Stability against breakup of charges (+2, +2, −1, −2) of masses (3, 3, 1, 1)

Four point charges move in continuous three-dimensional space, with H = Σ pᵢ²/2mᵢ + Σᵢ<ⱼ qᵢqⱼ/rᵢⱼ and ħ = 1. Particles 1 to 4 have charges +2, +2, −1, −2 and masses 3, 3, 1, 1. E is the bottom of the spectrum, at zero total momentum, with identical particles symmetric in space. Labels such as 13 name groups of particles. Is there a bound state, and by how much?

All bounds are rounded outwards (lower ones down, upper ones up), with T and the required −V rounded up. Percentages come from the printed numbers and, except the first trial function's, are rounded down.

By the HVZ theorem the continuum starts at the lowest breakup into two fragments. A trial energy proves binding only against lower bounds on those. A fragment with no attraction counts as 0, and a pair with attraction −g/r and ν = 1/mᵢ + 1/mⱼ has −g²/(2ν). Triples are bounded below by a verified local energy (Barta) or by their pairs. Upper bounds come from Gaussians or from their own breakups. Rounded outwards:
13, 23: g = 2, ν = 4/3, energy −1.5
14, 24: g = 4, ν = 4/3, energy −6
123: [−1.5022, −1.5000], not shown to be below its pair 13
124: [−6.4322, −6.4042], at least 6.7% below its pair 14
134, 234: [−6.0143, −6.0000], not shown to be below its pair 14

The breakups, up to symmetry, are:
fragments | their charges | energy
13 + 24 | +1, 0 | −7.5
124 + 3 | +2, −1 | [−6.4322, −6.4042]
134 + 2 | −1, +2 | [−6.0143, −6.0000]
123 + 4 | +3, −2 | [−1.5022, −1.5000]
12 + 34 | +4, −3 | 0
The lowest is 13 + 24.

A first trial function is exp(−Σ aᵢⱼrᵢⱼ²), with a₁₃ = a₂₃ = 0.29, a₁₄ = a₂₄ = 1.1 and the rest zero. Its kinetic energy is (3/2)Σaν ≈ (3/2)(2 × 0.29 × 4/3 + 2 × 1.1 × 4/3) ≈ 5.56. Each ⟨1/r⟩ is √(8/(πΩ)), where Ω is the pair's resistance in a network of conductances aᵢⱼ: Ω₁₂ = 1.439, Ω₁₃ = Ω₂₃ = 2.084, Ω₁₄ = Ω₂₄ = 0.8143, Ω₃₄ = 2.179. The potential energy is 4 × 1.330 − 4 × 1.105 − 8 × 1.768 + 2 × 1.081 ≈ −11.08. The total, about −5.52, is 26% short of −7.5000.

Sums of such Gaussians, symmetrized and with every aᵢⱼ locally optimized as a random search adds terms, under a growing cap on their widths, give in ball arithmetic the upper bounds U. Margins are relative, and rounded down.
Gaussians | U | margin below −7.5000 | seconds
1 | −6.55 | −12.7% | 0.02
3 | −7.44 | −0.800% | 0.08
8 | −7.81 | 4.13% | 0.3
20 | −7.9099 | 5.46% | 0.9
60 | −7.9296 | 5.72% | 2.8
200 | −7.9310 | 5.74% | 12

U first passes −7.5000 with eight Gaussians. The system is bound, by at least 0.431. A separate splitting of H into triples gives E ≥ −8.602, so the binding energy is at most 1.11.

In the last trial state (⟨1/r⟩ is rounded so as to raise the energy, and ⟨r⟩ is uncertified):
pairs | qᵢqⱼ | ⟨1/r⟩ | ⟨r⟩ | ⟨r⟩ of the pair alone
12 | +4 | 1.1361 | 1.09 | –
13, 23 | −2 | 1.2535 | 1.16 | 1.00
14, 24 | −4 | 2.1772 | 0.769 | 0.500
34 | +2 | 1.0129 | 1.31 | –
Its potential energy is thus V ≤ −15.861, and its kinetic energy is found to be T ≤ 3.1836/m₁ + 3.1836/m₂ + 1.1226/m₃ + 4.6863/m₄. For other masses the same state, best dilated, gives E ≤ −V²/(4T). That proves binding if it's below each breakup whose fragments don't have opposite charges, since a 1/r tail binds any that do. For example:
change | T | E ≤ | those breakups ≥ | verdict
m₁ × 0.8 | 8.1966 | −7.673 | −7.412 (13 + 24) | bound
m₁ × 1.25 | 7.7191 | −8.147 | −7.816 (14 + 23) | bound
m₃ × 0.8 | 8.2120 | −7.658 | −7.264 (13 + 24) | bound
m₃ × 1.25 | 7.7068 | −8.160 | −7.765 (13 + 24) | bound
m₄ × 0.8 | 9.1029 | −6.909 | −6.553 (13 + 24) | bound
m₄ × 1.25 | 6.9941 | −8.992 | −8.559 (13 + 24) | bound
m₁ and m₂ × 0.8 | 8.4619 | −7.432 | −7.059 (13 + 24) | bound
m₁ and m₂ × 1.25 | 7.5069 | −8.378 | −7.895 (13 + 24) | bound
At the original masses it's enough that −V ≥ 15.426 > √(4 × 7.9313 × 7.5000). The repulsions add up to at most 6.571 and can only raise thresholds, so they could all be 6.6% stronger.

Suppose that only one level of the trial state's symmetry lay below ρ = −7.5000, which isn't proved. With the state's variance of 1.30 and ρ − U ≥ 0.431, Temple's inequality would give E ≥ −7.931068 − 1.30/0.431 ≥ −10.95, no better than −8.602. A further calculation, which weights the residual by the inverse kinetic energy (Lehmann and Goerisch), would give −7.93311. Without the hypothesis, this shows only that some level lies between that value and ρ.